A wire network of eight cells at flux 3/10 per square

· · 1 · · ·
· · 1 2 3 4
5 5 6 7 3 ·
5 8 · · · ·

Equal digits mark the unit squares of one cell, and thin wires follow the cells' outlines. With f = 3/10 flux quanta per square, bound the lowest eigenvalue λ of (−i d/ds − a)², where a is the vector potential along a wire and junctions are Kirchhoff. In a superconductor, λ sets the Little–Parks shift of Tc.

Bounds are rounded outwards (lower ones down, upper ones up). Percentages come from the printed bounds.

From the picture's lower left corner, the junctions are at A(3, 3), B(4, 3), C(5, 3), D(2, 2), E(3, 2), F(4, 2), G(5, 2), H(2, 1), I(3, 1), J(4, 1), K(1, 0). A ring of length P whose flux is δ from an integer costs at least (2πδ/P)². Share out each wire's kinetic energy among rings:

cells enclosed | wires | P | flux | level | share | share×level ≥
1 | AD AE DE | 6 | 3/5 | 4π²/225 | 1/10 | 0.0175
2 | AB AE BF EF | 4 | 3/10 | 9π²/400 | 1/10 | 0.0222
3 | BC BF CG FJ GJ | 6 | 3/5 | 4π²/225 | 1/10 | 0.0175
4 | CG CG′ | 4 | 3/10 | 9π²/400 | 1/5 | 0.0444
6 | DE DH EI HI | 4 | 3/10 | 9π²/400 | 1/10 | 0.0222
7 | EF EI FJ IJ | 4 | 3/10 | 9π²/400 | 1/10 | 0.0222
8 | HK HK′ | 4 | 3/10 | 9π²/400 | 1/5 | 0.0444
5, 8 | DH DK HK | 8 | 6/5 | π²/400 | 2/5 | 0.0098
1, 2, 3 | AB AD BC CG DE EF FJ GJ | 12 | 3/2 | π²/144 | 1/5 | 0.0137
5, 6, 7 | DE DK EF FJ HI HK′ IJ | 12 | 3/2 | π²/144 | 3/10 | 0.0205
5, 6, 8 | DE DK EI HI HK | 10 | 3/2 | π²/100 | 3/10 | 0.0296
1, 2, 6, 7 | AB AD BF DH FJ HI IJ | 10 | 3/2 | π²/100 | 3/10 | 0.0296
2, 3, 4, 7 | AB AE BC CG′ EI GJ IJ | 10 | 3/2 | π²/100 | 3/10 | 0.0296

No wire's shares may exceed 1 in all, and each wire collects share×level from every ring through it. The phase θ is for later.

wire | cells beside it | ℓ | θ = 2πf∫x dy | share used | cost per probability
AB | 2 | 1 | 0 | 9/10 | 0.0222 + 0.0137 + 0.0296 + 0.0296 = 0.0951
AD | 1 | 4 | −3π/5 | 3/5 | 0.0175 + 0.0137 + 0.0296 = 0.0608
AE | 1, 2 | 1 | −9π/5 | 1/2 | 0.0175 + 0.0222 + 0.0296 = 0.0693
BC | 3 | 1 | 0 | 3/5 | 0.0175 + 0.0137 + 0.0296 = 0.0608
BF | 2, 3 | 1 | −12π/5 | 1/2 | 0.0222 + 0.0175 + 0.0296 = 0.0693
CG | 3, 4 | 1 | −3π | 1/2 | 0.0175 + 0.0444 + 0.0137 = 0.0756
CG′ | 4 | 3 | −18π/5 | 1/2 | 0.0444 + 0.0296 = 0.0740
DE | 1, 6 | 1 | 0 | 1 | 0.0175 + 0.0222 + 0.0137 + 0.0205 + 0.0296 = 0.1035
DH | 5, 6 | 1 | −6π/5 | 4/5 | 0.0222 + 0.0098 + 0.0296 = 0.0616
DK | 5 | 5 | 0 | 1 | 0.0098 + 0.0205 + 0.0296 = 0.0599
EF | 2, 7 | 1 | 0 | 7/10 | 0.0222 + 0.0222 + 0.0137 + 0.0205 = 0.0786
EI | 6, 7 | 1 | −9π/5 | 4/5 | 0.0222 + 0.0222 + 0.0296 + 0.0296 = 0.1036
FJ | 3, 7 | 1 | −12π/5 | 1 | 0.0175 + 0.0222 + 0.0137 + 0.0205 + 0.0296 = 0.1035
GJ | 3 | 2 | −3π | 3/5 | 0.0175 + 0.0137 + 0.0296 = 0.0608
HI | 6 | 1 | 0 | 1 | 0.0222 + 0.0205 + 0.0296 + 0.0296 = 0.1019
HK | 8 | 2 | −6π/5 | 9/10 | 0.0444 + 0.0098 + 0.0296 = 0.0838
HK′ | 5, 8 | 2 | −3π/5 | 1/2 | 0.0444 + 0.0205 = 0.0649
IJ | 7 | 1 | 0 | 1 | 0.0222 + 0.0205 + 0.0296 + 0.0296 = 0.1019

The cheapest wire bounds the whole, so λ ≥ 0.0599, set by DK. From above, London's trial state has constant modulus. If its phase winds (1, 0, 1, 0, 1, 0, 0, 0) times around the cells, its loop currents 2πj obey Kirchhoff's equations, with lengths as resistances and winding − flux as the source:

6j₁ − j₂ − j₆ = 1 − 3/5
−j₁ + 4j₂ − j₃ − j₇ = −3/10
−j₂ + 6j₃ − j₄ − j₇ = 1 − 3/5
−j₃ + 4j₄ = −3/10
8j₅ − j₆ − 2j₈ = 1 − 9/10
−j₁ − j₅ + 4j₆ − j₇ = −3/10
−j₂ − j₃ − j₆ + 4j₇ = −3/10
−2j₅ + 4j₈ = −3/10

Thus j ≈ (0.0347, −0.0908, 0.0202, −0.0699, −0.0216, −0.1012, −0.1179, −0.0858), and Σj×(right side) ≈ 0.1595. Times 4π², over the total length 30, this gives λ ≤ 0.2099. The windings (1, 0, 1, 0, 1, 0, 1, 0) give the next-lowest value, 0.3175.

Solving on each wire gives an exact count. The levels below k² number Σ⌊kℓ/π⌋ plus the negative pivots of the Hermitian matrix with diagonal Σ cot kℓ and off-diagonals −Σexp(iθ)/sin kℓ.

Here every kℓ is below π, so only the pivots count.

k | pivots, A to K | count
0.3758 | 5.14, 6.16, 4.34, 4.56, 7.20, 5.03, 2.38, 5.25, 4.90, 2.70, 0.00012 | 0
0.3759 | 5.13, 6.16, 4.34, 4.56, 7.19, 5.03, 2.38, 5.25, 4.90, 2.70, −0.0026 | 1

The count gives 0.141225 ≤ λ ≤ 0.141301. The rings reach 42% of that upper bound, and London's exceeds it by 49%.

The three methods at this and other fields:

flux f | rings' bound, best shares | λ | London's bound | windings
1/12 | 0.0362 | 0.0676 to 0.0677 | 0.0693 | (0, 0, 0, 0, 0, 0, 0, 0)
1/6 | 0.0685 | 0.150 to 0.151 | 0.188 | (0, 0, 1, 0, 1, 0, 0, 0)
1/4 | 0.0584 | 0.127 to 0.128 | 0.180 | (1, 0, 1, 0, 1, 0, 0, 0)
3/10 | 0.0641 | 0.141225 to 0.141301 | 0.210 | (1, 0, 1, 0, 1, 0, 0, 0)
1/3 | 0.0636 | 0.158 to 0.159 | 0.258 | (1, 0, 1, 0, 1, 0, 0, 0)
5/12 | 0.0625 | 0.182 to 0.183 | 0.327 | (1, 0, 1, 0, 2, 0, 1, 0)
1/2 | 0.127 | 0.174 to 0.175 | 0.369 | (1, 0, 1, 1, 2, 0, 1, 0)